Bose–Hubbard model on the kagome lattice at filling 1

Each site of the infinite kagome lattice (corner-sharing triangles) holds any number of bosons, n = b†b. A site has 4 neighbours.
H = −Σ_⟨ij⟩ K_ij + Σ u_i, with K_ij = b_i†b_j + h.c. and u = 15n(n − 1).
Bound e, the lowest energy per site at mean density ⟨n⟩ = 1.

Bounds and percentage ranges are rounded outwards (lower ends down, upper ends up). Gaps and other percentages come from the printed numbers.

Anderson's bound writes H as a sum of overlapping cluster Hamiltonians h, each at least its lowest level. A chemical potential handles the density: replacing u by v = u − 2n shifts e by −2. Each h conserves N = Σ n, so small N can be diagonalized (levels at or near the minimum are rounded down, to certified floors). For the tail of large N, h is bounded by a sum of one-site floors, since ±K_ij ≤ n_i + n_j.
A bond has h = −K₁₂ + ¼(v₁ + v₂). On |1, 1⟩, |2, 0⟩ (symmetrized) it is [−1, −2; −2, 13/2]. For N = 0…2 the lowest levels are 0, −1.5001, −1.5001. For whole n the floor is 3.75n² − 5.25n ≥ 5n − 6.5 on each end, so h ≥ 5N − 13, which is at least 2 from N = 3 on. So e ≥ 2 + 2 × (−1.5001) ≥ −1.001.

For the star of bonds around a site, let h be 0.8u − 11.04n at the centre, plus the mean of 0.2u − 2.06n − 2K over its 4 neighbours. For N = 0…9 the lowest levels are 0, −11.134, −11.879, −12.524, −13.062, −13.4688, −12.882, −12.096, −11.116, −9.903. For whole n the floor is 12n² − 25.04n ≥ 2n − 15.04 on the centre and 0.75n² − 1.765n ≥ 2n − 4.545 on each of 4 tips, so h ≥ 2N − 33.22, which is at least −13.22 from N = 10 on. The stars add up to H with u replaced by u − 13.1n, so e ≥ 13.1 − 13.4688 ≥ −0.369.

Trial states bound e from above. The best Gutzwiller product of one-site states that was found has n = 1. On-site energy 0 and hopping 0 give e ≤ 0.000. Products of clusters of 2 sites, holding 1/4 of the bonds, give −0.066. Those of 3 sites, holding 1/2 of the bonds, give −0.146. A pair gas starts from n = 1 everywhere, with energy 0. Exciting a bond to (|2, 0⟩ + |0, 2⟩)/√2 costs Δ = 30, with matrix element τ = 2. Let ψ be the square root of a distribution that excites disjoint bonds with weight y² each, y = 0.065. As ψ ≥ 0 and no off-diagonal element of H is positive, other hops can be dropped, and a bond that is excited with probability w adds at most w(Δ − 2τ/y). The monomer–dimer recursion gives w ≥ 0.004104. With 2 bonds per site that adds at most −0.258, so e ≤ −0.258.

In the table, a cluster's bonds first have equal weights within a class, each with its share of its ends. Then each u, n and bond gets its own weight. The chemical potential is optimized for every entry. Sectors up to the listed N are certified one by one, on symmetric states, which hold the lowest level by Perron–Frobenius. A double star is a bond and every bond that touches it. A star's rim is the bonds among its tips. 'With all neighbours' adds every adjacent site, and all bonds among them. An asterisk means that the tail's floor is reached, so a higher N could do better. Gaps from the reweighted bounds to −0.258 are relative to T = 0.505, the size of the retained hopping energy in the pair gas.
clusters | sites | N ≤ | states in the largest sector | e ≥ (equal) | e ≥ (reweighted) | gap | seconds
bonds | 2 | 24 | 13 | −1.001 | −1.001 | 147% | 0.09
triangles | 3 | 6 | 7 | −0.625 | −0.625 | 73% | 0.04
stars | 5 | 9 | 71 | −0.451 | −0.369 | 22% | 0.2
stars with their rims | 5 | 9 | 127 | −0.479 | −0.369 | 22% | 0.2
double stars | 7 | 15 | 9176 | −0.412 | −0.335 | 15% | 5
bonds with all neighbours | 7 | 15 | 9176 | −0.442 | −0.335 | 15% | 5
triangles with all neighbours | 9 | 19 | 74856 | −0.431 | −0.314* | 11% | 52

For the triangles with all neighbours, leaving the weights of n, of u or of the bonds unoptimized gives −0.374, −0.407 or −0.431. With all weights free, also making equivalent sites agree on every P(n) up to n = 4 adds nothing visible. Thus −0.314 ≤ e ≤ −0.258, and the Gutzwiller bound is too high by 51% to 63% of T.

With the hopping scaled by s, using reweighted stars:
s | e ≥ | Gutzwiller e ≤ | its largest |⟨b⟩|
1/4 | −0.019 | 0.000 | 0
1/2 | −0.079 | 0.000 | 0
3/4 | −0.191 | 0.000 | 0
5/4 | −0.624 | 0.000 | 0
3/2 | −0.965 | −0.100 | 0.47
2 | −1.908 | −0.858 | 0.71
As e is concave in s, the true hopping energy at s = 1 is at least (−0.965 + 0.258)/0.5 = −1.414 and at most (−0.258 + 0.079)/0.5 = −0.358.